A lower bound from overlapping impurity models for a C₁₄H₁₄ non-Kekulé diradical with one hexagon in the Hubbard model

The molecule is C₁₄H₁₄, with the SMILES [CH2]C(=C)c1c(C=C)cc([CH2])cc1C=C. Its 14 carbons, numbered in that order, have one π orbital each, and the 14 bonds are 1–2–3, 4–5–6–7, 8–9–10, 11–12–13–14, 2–4, 4–12, 5–8 and 9–11. The Hamiltonian is H = −t Σ hᵢⱼ + U Σ nᵢ↑nᵢ↓, where hᵢⱼ = Σσ (c†ᵢσ cⱼσ + h.c.) hops along a bond. Here t = 1 and U = 3, so energies are in units of t.

We bound E₀, the lowest energy of this finite lattice model with 14 π electrons, by writing H as small impurity models plus free electrons.

Bounds are rounded outwards (lower ones down, upper ones up, after a tiny safety margin that can shift even round values). Gaps and their percentages come from the printed numbers.

The Hückel levels are ±2.387, ±1.732, ±1.618, ±1.350, ±0.694, ±0.618 and 0 (twice), so 14 free electrons leave an open shell, with two in the two orbitals at 0. The best determinant found, with Sᶻ = 1, gives −8.092 and a matrix-product state of bond dimension 320 gives E₀ ≤ −9.340. The difference, 1.248, serves as the correlation energy.

Let P be the spin-summed density matrix of free electrons at a temperature τ. For τ = 0.7, the best of seven tried for single atoms, the chemical potential is 0.00 and the occupations, each rounded from its full value, are 1.94, 1.84, 1.82, 1.75, 1.46, 1.41, 1.00 (×2), 0.59, 0.54, 0.25, 0.18, 0.16 and 0.06. In P, atom i is tied to just one other orbital, its bath fᵢ ∝ Σ Pᵢⱼcⱼ over j ≠ i. Since 3n↑n↓ = 1.5(n − 1)² + 1.5(n − 1), we take from H, for each atom, the two-orbital piece 1.5(nᵢ − 1)² − vΣσ(c†ᵢσfᵢσ + h.c.), with fᵢ normalized. What remains has no interaction, and the lowest energies of all the parts add up to a lower bound, although the fᵢ overlap. A piece's lowest energy is 0.75 − √(0.5625 + 4v²). Below, fᵢ is row i of 100P, rounded and without its smallest entries, for the first of the equivalent atoms; v is tuned; and the slack is the piece's mean in the symmetry-averaged trial state less its bound.

atoms | fᵢ ∝ | v | energy ≥ | slack
1, 3 | 50c₂ − 5c₅ − 5c₁₂ | 0.31 | −0.2231 | 0.108
2 | 50c₁ + 50c₃ + 41c₄ − 4c₆ − 4c₁₃ − 3c₈ − 3c₁₁ | 0.9 | −1.2001 | 0.120
4 | 43c₅ + 43c₁₂ + 41c₂ − 8c₉ − 5c₇ − 5c₁₄ | 0.54 | −0.5649 | 0.150
5, 12 | 47c₈ + 45c₆ + 43c₄ − 9c₁₁ − 5c₁ − 5c₃ − 5c₁₀ − 3c₁₃ | 0.71 | −0.8559 | 0.119
6, 13 | 56c₇ + 45c₅ − 4c₂ − 4c₉ − 3c₁₂ | 0.56 | −0.5980 | 0.074
7, 14 | 56c₆ − 6c₈ − 5c₄ | 0.44 | −0.4063 | 0.037
8, 11 | 47c₅ + 45c₉ − 9c₁₂ − 6c₇ − 3c₂ | 0.43 | −0.3911 | 0.125
9 | 50c₁₀ + 45c₈ + 45c₁₁ − 8c₄ − 4c₆ − 4c₁₃ | 0.91 | −1.2185 | 0.116
10 | 50c₉ − 5c₅ − 5c₁₂ | 0.33 | −0.2491 | 0.127

The 14 pieces add up to at least −8.1814. H's one-body matrix less theirs has eigenvalues e = ±0.834, ±0.283, ±0.237, ±0.091, ±0.001 (twice) and 0 (twice), and the remainder is Σ e(n − 1) over those orbitals. With 14 electrons Σ e(n − 1) is at least −2.895, so E₀ ≥ −2.895 − 8.1814 = −11.0764. The 14 pieces' slacks add up to 1.439, which is 83% of the 1.7364 between this and the upper bound.

With P unrounded, τ sets how far the baths reach. A piece can also be a bond with its baths (orthogonalized to it and each other), any one-body terms and tuned shares of U. Each bound is found and verified in about 0.1 s for atoms and 0.6 s for bonds, and gaps are shares of the correlation energy.

τ | neighbours' share of Σ Pᵢⱼ², i ≠ j | E₀ ≥ from 14 atoms | gap | E₀ ≥ from 14 bonds | gap
0.1 | 90% | −11.592 | 180% | −10.151 | 65%
0.2 | 91% | −11.492 | 172% | −10.126 | 63%
0.3 | 93% | −11.318 | 158% | −10.079 | 59%
0.5 | 97% | −11.108 | 142% | −9.986 | 52%
0.7 | 98% | −11.080 | 139% | −9.917 | 46%
1 | 99% | −11.141 | 144% | −9.876 | 43%
2 | 99.9% | −11.321 | 159% | −10.006 | 53%

At τ = 1, the 19 connected triples with their baths (up to six orbitals, 31 s) give E₀ ≥ −9.675, a gap of 27%. Without baths, the bounds and gaps are −16.798 (598%) for atoms, −13.975 (371%) for bonds, −11.727 (191%) for triples and −10.336 (80%) for connected sets of four. At best, −9.675 ≤ E₀ ≤ −9.340. At other U, the best of those temperatures give:

U | best determinant | E₀ ≤ | τ | E₀ ≥ from atoms | gap | τ | E₀ ≥ from bonds | gap
1 | −13.558 | −13.794 | 0.2 | −14.405 | 259% | 0.2 | −13.995 | 85%
2 | −10.481 | −11.320 | 0.5 | −12.590 | 151% | 0.7 | −11.732 | 49%
4 | −6.446 | −7.799 | 1 | −9.795 | 148% | 1 | −8.417 | 46%
8 | −3.427 | −4.451 | 2 | −6.310 | 182% | 2 | −4.997 | 53%